Is the CCSD density matrix that of any state? CHSF with C–S at 2.3 Å, (10e, 9o)

The model geometry is planar Cs, with these bond lengths in Å: C–S 1.60; C–F 1.32; C–H 1.10. Angles: F–C–S 124°, H–C–S 126°. From there C–S is set to 2.3 Å, the pieces moving rigidly. H is the Coulomb Hamiltonian of 10 electrons in the 9 natural orbitals of a ¹A′ CASSCF/def2-SVP solution, with 11 inner orbitals (10 a′, 1 a″) kept full. This finite model is defined by its integrals in double precision, and its lower bounds say nothing about the continuum.

Orbitals (Cs labels; main atomic weights):
1 (a″): F 2pπ
2 (a′): σ(C–F, C–H); C 2s 38%, H 1s 27%, F 2p 23%
3 (a′): σ(C–F, C–H); F 2p 48%, C 2p 34%
4 (a′): σ(C–S); S 3p 45%, C 2p 36%
5 (a″): π(C–S); S 3p 67%, C 2p 32%
6 (a″): π*(C–S); C 2p 61%, S 3p 33%
7 (a′): σ*(C–S); S 3p 53%, C 2p 23%
8 (a′): σ*(C–F); C 2p 44%, F 2p 20%, non-valence 10%
9 (a′): σ*(C–H); H 1s 52%, C 2p 33%

The determinant Φ with occupations |222220000⟩ lies at −534.9557 hartree. E is H's lowest singlet eigenvalue, in millihartree (mEh) from there, and −E will be called the correlation energy. Which positivity conditions do the CCSD moments break, and does that take the CCSD energy below E?

Energy bounds are rounded outwards (lower ones down, upper ones up), and the Hartree–Fock, MP2, CCSD and CCSD(T) energies towards E. The bounds' gaps, and the percentages that follow, come from the printed numbers.

⟨H⟩ is linear in the one- and two-electron density matrices (the moments), so its minimum under conditions that every state obeys is a lower bound, here certified in interval arithmetic. The minimizing moments are called the optimum. With annihilators a, occupations n = a†a and their total N, ⟨B†B⟩ ≥ 0 for any linear combination B of monomials aa (D), a†a† (Q) or a†a (G). For aaa (T1) or a†aa (T2), the three-electron terms cancel in ⟨B†B + BB†⟩ ≥ 0. The moments are spin-invariant, and obey the sum rules ⟨X(N − 10)⟩ = ⟨XS_z⟩ = 0 for X = 1 or a†a.

Full CI (2,688 ¹A′ functions) gives a state Ψ with the leading weights |222220000⟩ 0.788, |222202000⟩ 0.088, |222111100⟩ 0.048, |222020200⟩ 0.024, |222002200⟩ 0.010, |222102100⟩ 0.0059. Ψ proves E ≤ −183.58 and is numerically exact, so a lower bound's gap to that is its own slack. MP2, CCSD (iterated from the CISD amplitudes) and CCSD(T) are floating-point values for the same H, on the restricted Hartree–Fock solution that Φ relaxes to. Its HOMO–LUMO gap is 0.37 hartree. In mEh from Φ, it lies at −36.29, MP2 at −117.82, CCSD at −171.61 and CCSD(T) at −182.43.

The CCSD moments are symmetrized matrix elements between its left (Λ) and right states. They obey the sum rules and give its energy, but since the two states differ, squares need not be positive. Like the optima, they are uncertified. In this selection, n with no arrow counts both spins, and S is an orbital's spin.
rounded mean of | Ψ | CCSD | DQG+T1+T2 | DQG
n₁ | 1.992 | 1.993 | 1.991 | 1.986
n₂ | 1.979 | 1.981 | 1.978 | 1.969
n₃ | 1.972 | 1.975 | 1.971 | 1.967
n₄ | 1.865 | 1.887 | 1.856 | 1.851
n₅ | 1.730 | 1.868 | 1.730 | 1.730
n₆ | 0.279 | 0.136 | 0.279 | 0.273
n₇ | 0.137 | 0.117 | 0.147 | 0.161
n₈ | 0.026 | 0.024 | 0.027 | 0.033
n₉ | 0.021 | 0.020 | 0.021 | 0.030
a†₆↑a†₆↓a₅↓a₅↑ | −0.283 | −0.176 | −0.277 | −0.281
a†₇↑a†₇↓a₄↓a₄↑ | −0.172 | −0.141 | −0.179 | −0.189
a†₈↑a†₈↓a₃↓a₃↑ | −0.064 | −0.064 | −0.065 | −0.070
S₄·S₅ | −0.031 | −0.036 | −0.032 | −0.037
S₄·S₇ | −0.022 | −0.030 | −0.021 | −0.032

An eigenvalue is the least value of a condition's mean square over B with coefficients of norm 1. For the CCSD moments:
condition | eigenvalue | its operator B
D | −0.0047 | 0.97 a₆↓a₆↑ + 0.18 a₅↓a₅↑ − 0.12 a₇↓a₇↑ + …
Q | −0.0049 | 0.97 a†₅↑a†₅↓ + 0.18 a†₆↑a†₆↓ + …
G | −0.010 | 0.52 a†₅↑a₆↑ + 0.52 a†₅↓a₆↓ − 0.46 a†₄↑a₇↑ − 0.46 a†₄↓a₇↓ + …
T1 | −0.0068 | 0.66 a₆↓a₆↑a₄↑ + 0.53 a₇↑a₆↑a₅↓ − 0.41 a₇↑a₆↓a₅↑ + 0.19 a₆↓a₅↑a₄↑ + 0.13 a₆↓a₆↑a₂↑ + …
T2 | −0.017 | 0.43 a†₄↓a₇↓a₅↑ − 0.37 n₆↑a₅↑ + 0.35 a†₄↑a₇↑a₅↑ − 0.33 a†₅↓a₆↓a₅↑ + 0.27 n₅↑a₆↑ + …

CCSD violates D, for example on orbitals 4 [σ(C–S)], 5 [π(C–S)], 6 [π*(C–S)] and 7 [σ*(C–S)]. Take B₁ = a₆↑a₄↑, B₂ = a₇↑a₅↑ and B₃ = a₇↑a₆↑.
rounded mean of | Ψ | CCSD
B₁†B₁ = n₄↑n₆↑ | 0.1146 | 0.0555
B₂†B₂ = n₅↑n₇↑ | 0.0432 | 0.0439
B₃†B₃ = n₆↑n₇↑ | 0.0169 | 0.0041
B₁†B₂ = a†₄↑a†₆↑a₇↑a₅↑ | −0.0563 | −0.0500
B₁†B₃ = −n₆↑a†₄↑a₇↑ | 0.0084 | −0.0039
B₂†B₃ = n₇↑a†₅↑a₆↑ | −0.0061 | −0.0012
For B = B₁ + B₂ + B₃, the last column gives ⟨B†B⟩ = 0.0555 + 0.0439 + 0.0041 − 2×0.0500 − 2×0.0039 − 2×0.0012 = −0.0067, against 0.0667 in Ψ.

CCSD violates Q, for example on orbitals 4 [σ(C–S)], 5 [π(C–S)], 6 [π*(C–S)] and 7 [σ*(C–S)]. Take B₁ = a†₅↑a†₇↑ and B₂ = a†₄↑a†₆↑.
rounded mean of | Ψ | CCSD
B₁†B₁ = (1−n₅↑)(1−n₇↑) = 1 − n₅↑ − n₇↑ + n₅↑n₇↑ | 0.1099 | 0.0512
B₂†B₂ = (1−n₄↑)(1−n₆↑) = 1 − n₄↑ − n₆↑ + n₄↑n₆↑ | 0.0427 | 0.0439
B₁†B₂ = a₇↑a₅↑a†₄↑a†₆↑ = a†₄↑a†₆↑a₇↑a₅↑ | −0.0563 | −0.0500
In the last column the cross term's size exceeds the Cauchy–Schwarz limit √(0.0512×0.0439) = 0.0474. For B = B₁ + B₂, ⟨B†B⟩ = 0.0512 + 0.0439 − 2×0.0500 = −0.0049, against 0.0400 in Ψ.

CCSD violates G, for example on orbitals 4 [σ(C–S)], 5 [π(C–S)], 6 [π*(C–S)] and 7 [σ*(C–S)]. Take B₁ = a†₇↑a₄↓, B₂ = a†₆↑a₅↓ and B₃ = a†₅↑a₆↓.
rounded mean of | Ψ | CCSD
B₁†B₁ = n₄↓(1−n₇↑) = n₄↓ − n₄↓n₇↑ | 0.9076 | 0.9119
B₂†B₂ = n₅↓(1−n₆↑) = n₅↓ − n₅↓n₆↑ | 0.8398 | 0.9023
B₃†B₃ = (1−n₅↑)n₆↓ = n₆↓ − n₅↑n₆↓ | 0.1144 | 0.0362
B₁†B₂ = a†₄↓a₇↑a†₆↑a₅↓ = −a†₄↓a†₆↑a₇↑a₅↓ | 0.0379 | 0.0251
B₁†B₃ = a†₄↓a₇↑a†₅↑a₆↓ = −a†₄↓a†₅↑a₇↑a₆↓ | 0.0831 | 0.0771
B₂†B₃ = a†₅↓a₆↑a†₅↑a₆↓ = −a†₅↑a†₅↓a₆↓a₆↑ | 0.2831 | 0.1758
For B = B₁ + 2B₂ − 10B₃, the last column gives ⟨B†B⟩ = 0.9119 + 4×0.9023 + 100×0.0362 + 4×0.0251 − 20×0.0771 − 40×0.1758 = −0.3325, against 2.8724 in Ψ.

CCSD violates T1, for example on orbitals 4 [σ(C–S)], 5 [π(C–S)], 6 [π*(C–S)] and 7 [σ*(C–S)]. Take B₁ = a₆↓a₆↑a₄↑ and B₂ = a₇↑a₆↑a₅↓ (braces are anticommutators).
rounded mean of | Ψ | CCSD
{B₁†, B₁} = n₄↑n₆↑n₆↓ + (1−n₄↑)(1−n₆↑)(1−n₆↓) = 1 − n₄↑ − n₆↑ − n₆↓ + n₄↑n₆↑ + n₄↑n₆↓ + n₆↑n₆↓ | 0.1208 | 0.0533
{B₂†, B₂} = n₅↓n₆↑n₇↑ + (1−n₅↓)(1−n₆↑)(1−n₇↑) | 0.0057 | 0.0079
{B₁†, B₂} = [n₆↑ + (1−n₆↑)]a†₄↑a†₆↓a₇↑a₅↓ = a†₄↑a†₆↓a₇↑a₅↓ | −0.0184 | −0.0249
In the last column the cross term's size exceeds the Cauchy–Schwarz limit √(0.0533×0.0079) = 0.0205. For B = B₁ + 2B₂, ⟨B†B + BB†⟩ = 0.0533 + 4×0.0079 − 4×0.0249 = −0.0147, against 0.0700 in Ψ.

CCSD violates T2, for example on orbitals 4 [σ(C–S)], 5 [π(C–S)], 6 [π*(C–S)] and 7 [σ*(C–S)]. Take B₁ = a†₆↓a₇↑a₅↑ and B₂ = a†₅↓a₅↑a₄↑.
rounded mean of | Ψ | CCSD
{B₁†, B₁} = n₅↑(1−n₆↓)n₇↑ + (1−n₅↑)n₆↓(1−n₇↑) = n₆↓ − n₅↑n₆↓ + n₅↑n₇↑ − n₆↓n₇↑ | 0.1199 | 0.0521
{B₂†, B₂} = n₄↑n₅↑(1−n₅↓) + (1−n₄↑)(1−n₅↑)n₅↓ | 0.0063 | 0.0081
{B₁†, B₂} = −[n₅↑ + (1−n₅↑)]a†₅↓a†₇↑a₆↓a₄↑ = −a†₅↓a†₇↑a₆↓a₄↑ | 0.0184 | 0.0249
In the last column the cross term's size exceeds the Cauchy–Schwarz limit √(0.0521×0.0081) = 0.0205. For B = B₁ − 2B₂, ⟨B†B + BB†⟩ = 0.0521 + 4×0.0081 − 4×0.0249 = −0.0151, against 0.0715 in Ψ.

The lower bounds L are:
conditions | L | gap over −E | seconds
DQ | −958.60 | 422% | 0.7
DQG | −209.47 | 14% | 1.0
DQG+T1 | −194.52 | 6.0% | 2.7
DQG+T1+T2 | −186.04 | 1.3% | 18
Each comes with an identity ⟨H⟩ − L = a sum of squares, which holds for any moments that obey the sum rules. Split by condition, the certificates found give, in mEh:
certificate | moments | D | Q | G | T1 | T2 | rounding | ⟨H⟩ − L
DQ | Ψ | 162.22 | 612.79 | – | – | – | 0.01 | 775.02
DQ | CCSD | 161.35 | 625.64 | – | – | – | 0.00 | 786.99
DQG | Ψ | 2.24 | 4.53 | 19.11 | – | – | 0.01 | 25.89
DQG | CCSD | 2.23 | 6.35 | 29.28 | – | – | 0.00 | 37.86
DQG+T1 | Ψ | 0.20 | 1.08 | 4.35 | 5.31 | – | 0.00 | 10.94
DQG+T1 | CCSD | 0.15 | 1.84 | 13.80 | 7.12 | – | 0.00 | 22.91
DQG+T1+T2 | Ψ | 0.01 | 0.09 | 0.95 | 0.07 | 1.34 | 0.00 | 2.46
DQG+T1+T2 | CCSD | 0.01 | 1.80 | 4.87 | 0.36 | 7.39 | 0.00 | 14.43

CCSD is at least 11.97 mEh above E (about 6.5% of −E), although no state has its moments. CCSD(T) is at least 1.15 mEh above E (about 0.63% of −E). MP2 is at least 65.76 mEh above E (about 36% of −E).